Three charges, L = 1 with even parity: a lower bound from the local energy, built term by term

Particles 1, 2 and 3 move with masses 1, 1 and 4 and charges −1, −1 and 2, and their centre of mass is at rest. The distances of 1 and 2 from 3 are a and b, and from each other u. Throughout, ∇² stands for Σ∇ᵢ²/mᵢ and ∇f·∇g for Σ∇ᵢf·∇ᵢg/mᵢ, summed over the moving particles. E is the lowest level with orbital angular momentum 1 and even parity. In units with ħ = 1, in which the Coulomb energy of unit charges at unit distance is 1,
  H = −∇²/2 + V, with V = −2/a − 2/b + 1/u.
A large variational calculation gives E ≈ −0.565015 (computed), and the continuum for this symmetry starts at −0.4 (the symmetry rules out s orbitals). The task is to prove a lower bound without a basis set.

Use Hylleraas's coordinates s = a + b, t = a − b and u. Let p = ab, and let c = (a² + b² − u²)/(2ab) be the cosine of the angle at 3. So V = 1/u − 2s/p, and the configurations are |t| ≤ u ≤ s. The Cartesian coordinates x₁, y₁, x₂, y₂ are measured from 3. The lowest state with angular momentum 0 about the z axis is unique and has no nodes beyond those that its symmetry forces, so it is χ times a function of s, t and u that is even in t, where χ = x₁y₂ − y₁x₂. As ∇²χ = 0, ∇²(χf) = χΔf, where Δf = ∇²f + 2∇χ·∇f/χ. Then
  |∇s|² = 5/2 + c/2, |∇t|² = 5/2 − c/2, |∇u|² = 2, ∇s·∇t = 0, ∇s·∇u = s(1 − c)/u, ∇t·∇u = t(1 + c)/u, Δs = 5s/p, Δt = −5t/p, Δu = 8/u.

The local energy of φ = χ exp(−S) is
  W = Hφ/φ = V + ΔS/2 − |∇S|²/2.
For any state ψ of this form, integration by parts gives ⟨ψ|H − W|ψ⟩ = ∫|∇ψ − ψ∇φ/φ|²/2 ≥ 0, so E ≥ inf W (Barta's inequality). Here S must be finite inside the region. It may have cusps, but no kink across a surface, which would add a delta function to W. W is concave in the coefficients of S, so optimizing them is a convex problem with one constraint for each configuration, and only a few constraints are active. Adding a multiple of f to S changes W at the rate Δf/2 − ∇S·∇f. It can raise the best bound by at most its coefficient times the sum of these rates, weighted by the active constraints' Lagrange multipliers. Limits are for ε → 0⁺. Where W diverges, the constraint is that its leading coefficient is not negative, and the rates are those of that coefficient. The rates use the printed coefficients. Multipliers and optimized values are only computed. The multipliers add up to 1, apart from those where W diverges, and negligible ones are left out. “Proved” means that W ≥ the bound, with its denominators cleared, was verified rigorously for all configurations by Bernstein subdivision. Proved bounds are rounded down, and the gaps and their percentages come from the bounds and E as printed.

Start with S = αs + βu, for which
  W = (4β + 1)/u − 5α²/4 − β² − αβs(1 − c)/u + (5α − 4)s/(2p) − α²c/4.
With β = 0 and α = 0.8, E ≥ −0.96 is proved, which leaves a gap of 0.39 to the computed E.
At the optimum, the active constraints are:
  (1) s = 2/ε, t = 1/ε, u = 1/ε (both far away, in line on the same side of 3): W → −3α²/2 − β², multiplier 1
  (2) s = 5 + ε, t = 5, u = 5 (particle 2 at 3, in line on the same side of 3): εW → 5α − 4, multiplier 0.48

Each new term comes from a scan of simple ones, with constants sized from the variational wave function. Every candidate in turn is added, with all the coefficients roughly optimized, and one is picked by how much of the gap it closes, with a penalty for a long Δf. The other candidates shown are sampled afterwards, favouring those that gain, but leaving out any that beat it or nearly tie. Pairs of the candidates shown are tried too, though some may be skipped. A pair is kept only if it looks clearly better than those tried that include the term picked and have no tiny coefficient. The search also tries dropping a term that it added earlier, or changing any constant in it. These tries are reported only when they are adopted.

Round 1. About 90 candidates are tried for a term γf, including these:
  f = t²/(2 + u)², Δf = (5 − c)/(2 + u)² − 10t²/(p(2 + u)²) − 8t²(3 + c)/(u(2 + u)³) + 12t²/(2 + u)⁴.
  f = t²/s, Δf = (5 − c)/s + t²(5 + c)/s³ − 15t²/(sp).
  f = a²/(10 + a) + b²/(10 + b), Δf = 25/(2(10 + a)) − 10a/(10 + a)² + 5a²/(2(10 + a)³) + 25/(2(10 + b)) − 10b/(10 + b)² + 5b²/(2(10 + b)³).
  f = u³/(3 + s)², Δf = 36u/(3 + s)² + 12su(c − 1)/(3 + s)³ − 10su³/(p(3 + s)³) + 3u³(5 + c)/(3 + s)⁴.
  f = t²u/s², Δf = 8t²(1 + c)/(s²u) + u(5 − c)/s² + 3t²u(5 + c)/s⁴ − 20t²u/(s²p).
With all the coefficients optimized again:
  f | rates at (1), (2) | weighted sum | best γ | bound
  t²/(2 + u)² | 0, −1.0 | −0.48 | no gain (meaning under about 1% of what is left to gain)
  t²/s | 0.6, −15 | −6.6 | −0.049 | −0.75
  a²/(10 + a) + b²/(10 + b) | −2.4, 0 | −2.4 | −0.67 | −0.63
  u³/(3 + s)² | 0.6, −2.4 | −0.55 | no gain
  t²u/s² | 0.6, −20 | −9 | −0.047 | −0.82
Keep a²/(10 + a) + b²/(10 + b), so that S = αs + βu + γ(a²/(10 + a) + b²/(10 + b)).
With γ = −0.7, β = 0.04 and α = 0.97, E ≥ −0.629 is proved, which leaves a gap of 0.064.
At the optimum, the active constraint is:
  (1) s = 7.55, t = 3.83, u = 5.59 (77° apart as seen from 3): multiplier 1

Round 2. About 90 candidates are tried for a term δf, including these:
  f = st²/(200 + s² + t²), Δf = s(5 − c)/(200 + s² + t²) − 5st²/(p(200 + s² + t²)) + 2st²(c − 20)/(200 + s² + t²)² − 10s³t²/(p(200 + s² + t²)²) + 10st⁴/(p(200 + s² + t²)²) + 4s³t²(5 + c)/(200 + s² + t²)³ + 4st⁴(5 − c)/(200 + s² + t²)³.
  f = t²/(200 + s²), Δf = (5 − c)/(200 + s²) − 10t²/(p(200 + s²)) − t²(5 + c)/(200 + s²)² − 10s²t²/(p(200 + s²)²) + 4s²t²(5 + c)/(200 + s²)³.
  f = t²/(20 + t²), Δf = (5 − c)/(20 + t²) − 10t²/(p(20 + t²)) + 5t²(c − 5)/(20 + t²)² + 10t⁴/(p(20 + t²)²) + 4t⁴(5 − c)/(20 + t²)³.
  f = t²/u, Δf = −4t²(2 + c)/u³ + (5 − c)/u − 10t²/(up).
With all the coefficients optimized again:
  f | rate at (1) | best δ | bound
  st²/(200 + s² + t²) | −0.096 | −0.31 | −0.603
  t²/(200 + s²) | −0.011 | −1.1 | −0.617
  t²/(20 + t²) | −0.11 | −0.014 | −0.627
  t²/u | −0.56 | −0.052 | −0.601
Keep t²/u, so that S = αs + βu + γ(a²/(10 + a) + b²/(10 + b)) + δt²/u.
With δ = −0.05, γ = −0.24, β = 0.009 and α = 0.77, E ≥ −0.602 is proved, which leaves a gap of 0.037.
At the optimum, the active constraints are:
  (1) s = 5.37, t = 0, u = 4.03 (97° apart as seen from 3): multiplier 0.69
  (2) s = 1/ε + 4.1, t = 1/ε, u = 1/ε (particle 1 far away, in line on the same side of 3): multiplier 0.21
  (3) s = 6.2, t = 1.9, u = 4.6 (90° apart as seen from 3): multiplier 0.1
Constraint (1) lies on t = 0, where
  W = δ(2u² − s²)/(2s²u) + 2(5α − 4)/s + (8β + 5δ + 2)/(2u) + 25γ/(2(10 + 0.5s)) − 5γs/(10 + 0.5s)² + 5γs²/(8(10 + 0.5s)³) − 3(s² − u²)(α + γs/(10 + 0.5s) − 0.25γs²/(10 + 0.5s)²)²/(2s²) − (αu/s + β + γu/(10 + 0.5s) − 0.25γsu/(10 + 0.5s)²)².

Round 3. About 90 candidates are tried for a term ηf, including these:
  f = u²/(s + u), Δf = 2(10s² − 8su − 6t² − u²)/((s + u)(s² − t²)).
  f = t²/s.
  f = 1/(10 + s + u), Δf = −8/(u(10 + s + u)²) − 5s/(p(10 + s + u)²) + (9 + c)/(10 + s + u)³ + 4s(1 − c)/(u(10 + s + u)³).
  f = u²/(10 + s)³, Δf = 20/(10 + s)³ + 12s(c − 1)/(10 + s)⁴ − 15su²/(p(10 + s)⁴) + 6u²(5 + c)/(10 + s)⁵.
  f = t²/(20 + t²).
  f = u²/(5 + u), Δf = 20/(5 + u) − 16u/(5 + u)² + 4u²/(5 + u)³.
With all the coefficients optimized again:
  f | rates at (1), (2), (3) | weighted sum | best η | bound
  u²/(s + u) | −0.027, 0.34, −0.0084 | 0.052 | 0.31 | −0.589
  t²/s | 0.477, −1.33, 0.190 | 0.069 | 0.022 | −0.600
  1/(10 + s + u) | 0.00062, 0, 0.00074 | 0.00050 | 5.9 | −0.598
  u²/(10 + s)³ | −0.000091, 0, 0.000023 | −0.000060 | no gain
  t²/(20 + t²) | 0.13, 0, −0.019 | 0.088 | 0.038 | −0.599
  u²/(5 + u) | 0.037, 0.25, 0.018 | 0.080 | 0.28 | −0.591
Keep u²/(s + u), so that S = αs + βu + γ(a²/(10 + a) + b²/(10 + b)) + δt²/u + ηu²/(s + u).
With η = 0.3, δ = −0.05, γ = −0.25, β = −0.2 and α = 0.837, E ≥ −0.59 is proved, which leaves a gap of 0.025.
At the optimum, the active constraints are:
  (1) s = 10.88, t = 5.89, u = 7.35 (57° apart as seen from 3): multiplier 0.52
  (2) s = 4.8, t = 0, u = 4.1 (117° apart as seen from 3): multiplier 0.39
  (3) s = 3.8, t = 0, u = 3.8 (in line on opposite sides of 3): multiplier 0.08
  (4) s = 1/ε² + 1/ε, t = 1/ε, u = 1/ε (both far away, in line on the same side of 3): W → −3α²/2 − 3αγ − β² − 2βδ − 3γ²/2 − δ², multiplier 0.01
Constraint (3) lies on s = u, t = 0, where
  W = (20α + 8β + 6δ + η − 14)/(2u) + 25γ/(2(10 + 0.5u)) − 5γu/(10 + 0.5u)² + 5γu²/(8(10 + 0.5u)³) − (α + β + 0.5η + γu/(10 + 0.5u) − 0.25γu²/(10 + 0.5u)²)².

Round 4. About 90 candidates are tried for a term ζf, including these:
  f = st²/(200 + s² + t²).
  f = su²/(200 + s² + t²).
  f = st²/(100 + s² + t²), Δf = s(5 − c)/(100 + s² + t²) − 5st²/(p(100 + s² + t²)) + 2st²(c − 20)/(100 + s² + t²)² − 10s³t²/(p(100 + s² + t²)²) + 10st⁴/(p(100 + s² + t²)²) + 4s³t²(5 + c)/(100 + s² + t²)³ + 4st⁴(5 − c)/(100 + s² + t²)³.
  f = su²/(100 + s² + t²).
  f = t²u/(3 + s)³, Δf = 4t²(3 + c)/(u(3 + s)³) + u(5 − c)/(3 + s)³ − 10t²u/(p(3 + s)³) + 6st²(c − 1)/(u(3 + s)⁴) − 15st²u/(p(3 + s)⁴) + 6t²u(5 + c)/(3 + s)⁵.
With all the coefficients optimized again:
  f | rates at (1), (2), (3), (4) | weighted sum | best ζ | bound
  st²/(200 + s² + t²) | −0.14, 0.059, 0.053, 0 | −0.046 | −0.12 | −0.5858
  su²/(200 + s² + t²) | 0.11, 0.070, 0.11, 0 | 0.093 | 0.079 | −0.5837
  st²/(100 + s² + t²) | −0.19, 0.11, 0.10, 0 | −0.048 | −0.047 | −0.5881
  su²/(100 + s² + t²) | 0.18, 0.080, 0.15, 0 | 0.14 | 0.11 | −0.5810
  t²u/(3 + s)³ | 0.016, 0.024, 0.036, 0 | 0.021 | 0.18 | −0.5863
Keep su²/(100 + s² + t²), so that S = αs + βu + γ(a²/(10 + a) + b²/(10 + b)) + δt²/u + ηu²/(s + u) + ζsu²/(100 + s² + t²).
With ζ = 0.11, η = 0.25, δ = −0.05, γ = −0.24, β = −0.225 and α = 0.813, E ≥ −0.5816 is proved, which leaves a gap of 0.017.
At the optimum, the active constraints are:
  (1) s = 8.41, t = 4.13, u = 6.26 (80° apart as seen from 3): multiplier 0.74
  (2) s = 4.94, t = 0, u = 3.29 (84° apart as seen from 3): multiplier 0.17
  (3) s = 1/ε + 5, t = 1/ε, u = 1/ε + 5 (particle 1 far away, in line on opposite sides of 3): multiplier 0.06
  (4) s = 2, t = 0, u = 2 (in line on opposite sides of 3): multiplier 0.03
  (5) s = 5 + ε, t = 0, u = ε (particles 1 and 2 together): εW → 4β + 2δ + 1, multiplier 0.011
Constraint (3) lies on s = 1/ε + ℓ, t = 1/ε, u = 1/ε + ℓ for some ℓ, where
  W → (20α − 40δ + 10ζ − 5η − 16)/(4ℓ) + 25γ/(4(10 + 0.5ℓ)) − 5γℓ/(2(10 + 0.5ℓ)²) + 5γℓ²/(16(10 + 0.5ℓ)³) − (α + β + γ/2 − δ + ζ + η/2 + γℓ/(2(10 + 0.5ℓ)) − γℓ²/(8(10 + 0.5ℓ)²))² − 3(γ/2 + 2δ − ζ/2 − γℓ/(2(10 + 0.5ℓ)) + γℓ²/(8(10 + 0.5ℓ)²))²/2.

Round 5. About 45 candidates are tried for a term κf, including these:
  f = u²/(3 + s)², Δf = 20/(3 + s)² + 8s(c − 1)/(3 + s)³ − 10su²/(p(3 + s)³) + 3u²(5 + c)/(3 + s)⁴.
  f = t²/(5 + s + u), Δf = (5 − c)/(5 + s + u) − 10t²/(p(5 + s + u)) − 4t²(3 + c)/(u(5 + s + u)²) − 5st²/(p(5 + s + u)²) + 4st²(1 − c)/(u(5 + s + u)³) + t²(9 + c)/(5 + s + u)³.
  f = st²/(100 + s² + t²).
  f = s², Δf = 5 + 10s²/p + c. It makes ε²W → −6κ² at s = 1/ε + 5, t = 0, u = 5, so κ = 0.
With all the coefficients optimized again:
  f | rates at (1), (2), (3), (4), (5) | weighted sum | best κ | bound
  u²/(3 + s)² | 0.018, 0.043, 0, −0.14, 0 | 0.016 | 0.31 | −0.5787
  t²/(5 + s + u) | −0.088, 0.18, 0.16, 0.33, 0 | −0.015 | −0.034 | −0.5807
  st²/(100 + s² + t²) | −0.13, 0.097, −0.15, 0.058, 0 | −0.087 | −0.085 | −0.5765
Keep st²/(100 + s² + t²), so that S = αs + βu + γ(a²/(10 + a) + b²/(10 + b)) + δt²/u + ηu²/(s + u) + ζsu²/(100 + s² + t²) + κst²/(100 + s² + t²).
With κ = −0.09, ζ = 0.11, η = 0.27, δ = −0.031, γ = −0.225, β = −0.234 and α = 0.806, E ≥ −0.5769 is proved, which leaves a gap of 0.012.

So far, S = 0.806s − 0.234u − 0.225(a²/(10 + a) + b²/(10 + b)) − 0.031t²/u + 0.27u²/(s + u) + 0.11su²/(100 + s² + t²) − 0.09st²/(100 + s² + t²)
gives E ≥ −0.5769. The gap is 3.0% of the first one, and 7.2% of the binding energy. Optimized, all the terms give −0.5765, and leaving out one that was added earlier would give:
  without a²/(10 + a) + b²/(10 + b): −0.674
  without t²/u: −0.595
  without u²/(s + u): −0.5838
  without su²/(100 + s² + t²): −0.588

The search went further. Those steps are left out, as each gained little or was not proved, but they did lead to a better bound. The best one proved is E ≥ −0.5742, which leaves a gap of 0.0092, and comes from
  S = 0.7642s − 0.136u − 0.162(a²/(10 + a) + b²/(10 + b)) − 0.036t²/u + 0.02u²/(s + u) + 0.08su²/(100 + s² + t²) − 0.09st²/(100 + s² + t²) + 0.06u²/(3 + s) + 0.24u²/(3 + s)².